10 repelling beads joined by 20 springs into a circulant graph

Classical beads a to j move in three dimensions. Each of the springs ab, ad, ah, aj, bc, be, bi, cd, cf, ch, de, dg, ef, ej, fg, fi, gh, gj, hi, ij has the energy r²/2, and each of the 45 pairs of beads adds 1/r, r being their distance. Springs can cross. Enclose the lowest energy E₀.

Bounds are rounded outwards (lower ones down, upper ones up), the best c down, and energies in other dimensions up. Unless stated otherwise, gaps come from the printed bounds, and shares of the gap are rounded so that they add up.

For any w > 0, 1/r ≥ m(w) − wr²/2 with m = (3/2)w^(1/3), and equality at w = 1/r³. Giving each pair a weight w leaves Σ m(w) plus a quadratic form in the positions, with the matrix Ω = L − L(w), where L is the springs' graph Laplacian and L(w) that of the weights. So Ω ⪰ 0 proves E₀ ≥ Σ m(w).

Equal weights. The degrees are 4, 4, 4, 4, 4, 4, 4, 4, 4, 4, and det(λ − L) = λ(λ − 3)⁴(λ − 5)⁴(λ − 8). Its lowest nonzero root, 3, must cover the eigenvalue 10w of L(w), so w = 0.3 and E₀ ≥ 45.18.

Paths. There are 20, 20, 5 pairs at graph distances D = 1, 2, 3. Try w = c/D³. By Cauchy–Schwarz a pair's r² is at most D times the sum of r² along a shortest path, so it loads each spring there by c/D², shared equally among such paths. The loads, divided by c, are
ab ad ah aj bc be bi cd cf ch de dg ef ej fg fi gh gj hi ij: 1 + 2/4 + (3/4)/9 = 1.5833
Loads up to 1 keep Ω ⪰ 0, so c ≈ 0.6316. The unrounded c gives m ≈ 1.2870, 0.6435, 0.4290 and E₀ ≥ 40.75. Testing Ω directly allows c = 0.811, for 44.29.

Free weights. E is convex in the Gram matrix of the beads, so its minimum in 9 dimensions is easy to find, and its unrounded distances give the best w, here rounded down.
pairs | D | r | w | m | r in 3D
ab ad ah aj bc be bi cd cf ch de dg ef ej fg fi gh gj hi ij | 1 | 1.245 | 0.518 | 1.2047 | 0.85–1.51
ac ae ag ai bd bf bh bj ce cg ci df dh dj eg ei fh fj gi hj | 2 | 1.607 | 0.241 | 0.9335 | 1.25–1.85
af bg cj di eh | 3 | 2.032 | 0.119 | 0.7378 | 1.96–2.40
Ω has the diagonal 0.845, 0.845, 0.845, 0.845, 0.845, 0.845, 0.845, 0.845, 0.845, 0.845, and exact elimination finds only the positive pivots 0.845, 0.570, 0.568, 0.333, 0.114, 0.02, 0.01, 0.005, 0.005. So E₀ ≥ 46.45. Weights of 14 digits (<0.01 s) give 46.46, and with the best of 150 descents in 3D,
46.46 ≤ E₀ ≤ 48.36.

Relative to the upper bound, the gap is 6.6% with equal weights, 16% with paths, 8.4% with the best c and 3.9% with free weights. The relaxed optimum spans 4 dimensions (numerically), with Σx² = 2.58, 2.58, 2.58, 2.58 along its principal axes. The trial has Σx² = 4.33, 3.13, 3.13. Of the gap, from unrounded values, 9.4% is the quadratic form Ω, and the tangents lose 90.6%, led by the rows of ab (56.0%), ac (33.3%) and af (1.3%). The best energies found in 1D (67.64) and in 2D (51.90) obey the same bound.